Building the Kantorovich potential of four electrons on 8 sites of a diamond lattice

A finite lattice model has four electrons, at most one per site. With coordinates in units of 1/√3, the sites are A (1,3,0), B (0,0,1), C (2,2,1), D (1,1,2), E (3,3,2), F (0,2,3), G (2,4,3), H (1,3,4). The softened Coulomb pair energy 240/(r + 2) is rounded to w = 80, 66, 61, 56, 53, 50 at squared distances r² = 1, 8/3, 11/3, 16/3, 19/3, 8. The mean occupations are ρ = A 0.3, B 0.7, C 0.3, D 0.9, E 0.3, F 0.7, G 0.5, H 0.3. A plan is a mixture of configurations (lists of occupied sites) with these means, and V is the least mean repulsion of any plan. No quantum state with these occupations has less.

The pair energies are
   B  C  D  E  F  G  H
A 61 80 66 66 61 61 56
B    66 80 53 66 50 53
C       80 80 66 66 61
D          66 80 61 66
E             61 80 66
F                66 80
G                   80

Given any potential u on the sites, call a configuration's repulsion minus its sum of u its net energy. If c is the lowest of the 70 net energies, averaging gives V ≥ c + Σ u_i ρ_i. Start from the Hartree potential Σ_{j≠i} w_ij ρ_j, rounded: u = A 236, B 213, C 264, D 226, E 243, F 232, G 222, H 247. The lowest is BCEH, with c = 379 − 213 − 264 − 243 − 247 = −588, so V ≥ −588 + 922.9 = 334.9.

If every lowest configuration has at most k electrons in a set S, but ρ(S) > k, raising u on S by δ gains δ(ρ(S) − k), until a fuller configuration ties. Each step scans many sets for an S with a large gain. It lists the configurations that are lowest, then one that ties with them soonest and its present net energy.
1. S = BDFG has ρ = 2.8 but gets 1 from BCEH. BCGH has 2 there, at 376 − 213 − 264 − 222 − 247 = −570, so δ = 18. Now u = (236, 231, 264, 244, 243, 250, 240, 247), c = −606, V ≥ 367.3.
2. S = D has ρ = 0.9 but gets none from BCEH, BCGH. ADEH has 1 there, at 386 − 236 − 244 − 243 − 247 = −584, so δ = 22. Now u = (236, 231, 264, 266, 243, 250, 240, 247), c = −606, V ≥ 387.1.
3. S = ABDF has ρ = 2.6 but gets at most 2 from ADEH, BCEH, BCGH. ABDH has 3 there, at 382 − 236 − 231 − 266 − 247 = −598, so δ = 8. Now u = (244, 239, 264, 274, 243, 258, 240, 247), c = −622, V ≥ 391.9.
4. S = BDF has ρ = 2.3 but gets at most 2 from ABDH, ADEH. BDEF has 3 there, at 406 − 239 − 274 − 243 − 258 = −608, so δ = 14. Now u = (244, 253, 264, 288, 243, 272, 240, 247), c = −650, V ≥ 396.1.
5. S = CDEGH has ρ = 2.3 but gets 2 from ABDH, BDEF, BDFG. BDEH has 3 there, at 384 − 253 − 288 − 243 − 247 = −647, so δ = 3. Now u = (244, 253, 267, 291, 246, 272, 243, 250), c = −656, V ≥ 397.
6. S = ACEG has ρ = 1.4 but gets 1 from ABDH, BDEF, BDEH, BDFG. ADFG has 2 there, at 395 − 244 − 291 − 272 − 243 = −655, so δ = 1. Now u = (245, 253, 268, 291, 247, 272, 244, 250), c = −657, V ≥ 397.4.
7. S = CD has ρ = 1.2 but gets 1 from ABDH, ADFG, BCFG, BDEF, BDEH, BDFG. BCDH has 2 there, at 406 − 253 − 268 − 291 − 250 = −656, so δ = 1. Now u = (245, 253, 269, 292, 247, 272, 244, 250), c = −658, V ≥ 397.6.

The lowest configurations can now be mixed into ρ, and such a plan attains the bound:
probability | configuration | repulsion | sum of u
0.2 | ABDH | 61 + 66 + 56 + 80 + 53 + 66 = 382 | 1040
0.2 | BDEF | 80 + 53 + 66 + 66 + 80 + 61 = 406 | 1064
0.2 | CDFG | 80 + 66 + 66 + 80 + 61 + 66 = 419 | 1077
0.1 | ADFG | 66 + 61 + 61 + 80 + 61 + 66 = 395 | 1053
0.1 | BCFG | 66 + 66 + 50 + 66 + 66 + 66 = 380 | 1038
0.1 | BDEH | 80 + 53 + 53 + 66 + 66 + 66 = 384 | 1042
0.1 | BDFG | 80 + 66 + 50 + 80 + 61 + 66 = 403 | 1061
Hence V = 0.2·382 + 0.2·406 + 0.2·419 + 0.1·395 + 0.1·380 + 0.1·384 + 0.1·403 = 397.6, which is 63.72 below the mean field, Σ_{i<j} w_ij ρ_i ρ_j = 461.32. Relative to that 63.72, the gap was 98% initially, 16% after step 2, 2.4% after step 4 and 0.31% after step 6.

An error in the potential leaves the bound valid, at this price:
change | a lowest configuration | change in c | change in Σ u_i ρ_i | loss
u_D + 5 | ABDH | −5 | 4.5 | 0.5
u_D − 5 | BCFG | 0 | −4.5 | 4.5
u_F + 5 | ADFG | −5 | 3.5 | 1.5
u_F − 5 | ABDH | 0 | −3.5 | 3.5
u_A + 5 | ABDH | −5 | 1.5 | 3.5
u_A − 5 | BCDH | 0 | −1.5 | 1.5
u_E + 5 | BDEF | −5 | 1.5 | 3.5
u_E − 5 | ABDH | 0 | −1.5 | 1.5